Flux 0 or π in the Hubbard model on the chain of linked squares

Spin-½ electrons move on an infinite one-dimensional lattice with sites A, B, C and D in each cell. Each cell's bonds, with the far end's cell offset in brackets, are of two types:
  α (in squares): A–B, A–C, B–D, C–D
  β (links): D–A(1)
Coordination numbers are 3 for A and D, and 2 for B and C.

  H = −Σ_bonds t T_ij + Σ_sites U d_i,

with T_ij = Σ_σ (c†_iσ c_jσ + h.c.), n_i = n_i↑ + n_i↓ and d_i = n_i↑ n_i↓. Here t = 1 and U = 2. In a second model t has the opposite sign on C–D and D–A(1), in every cell. Which has the lower ground-state energy per site e, at n = 1/4, 1/2, 3/4, 1 and 5/4 electrons per site?

Bounds are rounded outwards (lower ones down, upper ones up), and a tiny safety margin can shift even round values. Gaps come from the printed numbers.

Only the product of signs around a ring matters. The mean diagonal element of the k-th power of the matrix −t_ij sums closed walks of k steps. For k = 2 to 6 it is 2.5, 0, 12.5, 0 and 68.5 in the first model, and 2.5, 0, 8.5, 0 and 32.5 in the second, so rings of four sites tell them apart.

Lower bounds come from Anderson's argument. In a symmetry-averaged state equivalent terms have equal means, so one cell of H − μ Σ n_i has the same mean as any cluster operator h with the same total coefficient for each type of term. That mean is at least the lowest level of h over all particle numbers. The equivalent sites are A ~ D and B ~ C. In the second model the symmetries may change signs of c, so within a type a hopping on a reversed bond counts with a minus sign. The coefficients are optimized on the sites B0 C0 D0 A1, and then on A0 B0 C0 D0 A1 B1 C1, there with T_ij and S_i·S_j allowed on further pairs (S_i the spin at i), in 2 s a point. Sites are named by position, so B1 is site B of cell 1. Upper bounds are from matrix-product states of bond dimension up to 56. The gap between the two is given relative to the energy that the upper bound gains over uncorrelated sites, filled at random so as to minimize just the on-site terms.

For the first model at n = 3/4, with sites numbered from 1 as listed, the coefficients on four sites, at μ = 0.43, round to
  h = −4(T_13 + T_23)/2 − T_34 + 4 d_3 + 4(d_1 + d_2)/2 − 0.87 n_3 + 0.01 n_4 − 0.86(n_1 + n_2)/2.
With 0, 1, 2, … electrons the lowest levels are about 0.00, −3.64, −6.276, −6.278, −6.281, −6.13, −4.95, −0.84, 4.56. The proved minimum gives e ≥ [−6.2815 + 0.43 × 3]/4 ≥ −1.2479. A separate certificate, not shown, has less rounded coefficients, and its own minimum over all particle numbers gives −1.2470.

The table's other lower bounds, including all those on 7 sites, come from separate certificates that are not shown. Unless stated otherwise, what follows uses the better lower bound in each row.
n | model | lower bound, 4 sites | lower bound, 7 sites | upper bound | uncorrelated sites | gap
1/4 | first | −0.6404 | −0.6174 | −0.5896 | 0 | 4.7%
1/4 | second | −0.6404 | −0.5001 | −0.4999 | 0 | 0.040%
1/2 | first | −1.1736 | −1.0164 | −0.9820 | 0 | 3.5%
1/2 | second | −1.1736 | −0.9001 | −0.8977 | 0 | 0.27%
3/4 | first | −1.2470 | −1.0384 | −0.9709 | 0 | 7.0%
3/4 | second | −1.2470 | −1.0624 | −1.0390 | 0 | 2.3%
1 | first | −1.1207 | −0.9067 | −0.8525 | 0 | 6.4%
1 | second | −1.1207 | −1.0650 | −1.0610 | 0 | 0.38%
5/4 | first | −0.7470 | −0.5384 | −0.4709 | 0.5000 | 7.0%
5/4 | second | −0.7470 | −0.5624 | −0.5390 | 0.5000 | 2.3%

The second energy minus the first lies, at
  n = 1/4: between −0.5001 + 0.5896 = 0.0895 and −0.4999 + 0.6174 = 0.1175, so the first model is lower.
  n = 1/2: between −0.9001 + 0.9820 = 0.0819 and −0.8977 + 1.0164 = 0.1187, so the first model is lower.
  n = 3/4: between −1.0624 + 0.9709 = −0.0915 and −1.0390 + 1.0384 = −0.0006, so the second model is lower.
  n = 1: between −1.0650 + 0.8525 = −0.2125 and −1.0610 + 0.9067 = −0.1543, so the second model is lower.
  n = 5/4: between −0.5624 + 0.4709 = −0.0915 and −0.5390 + 0.5384 = −0.0006, so the second model is lower.
The 4-site bound has no ring in it, so it cannot tell the models apart. By continuity the two energies cross between n = 1/2 and 3/4.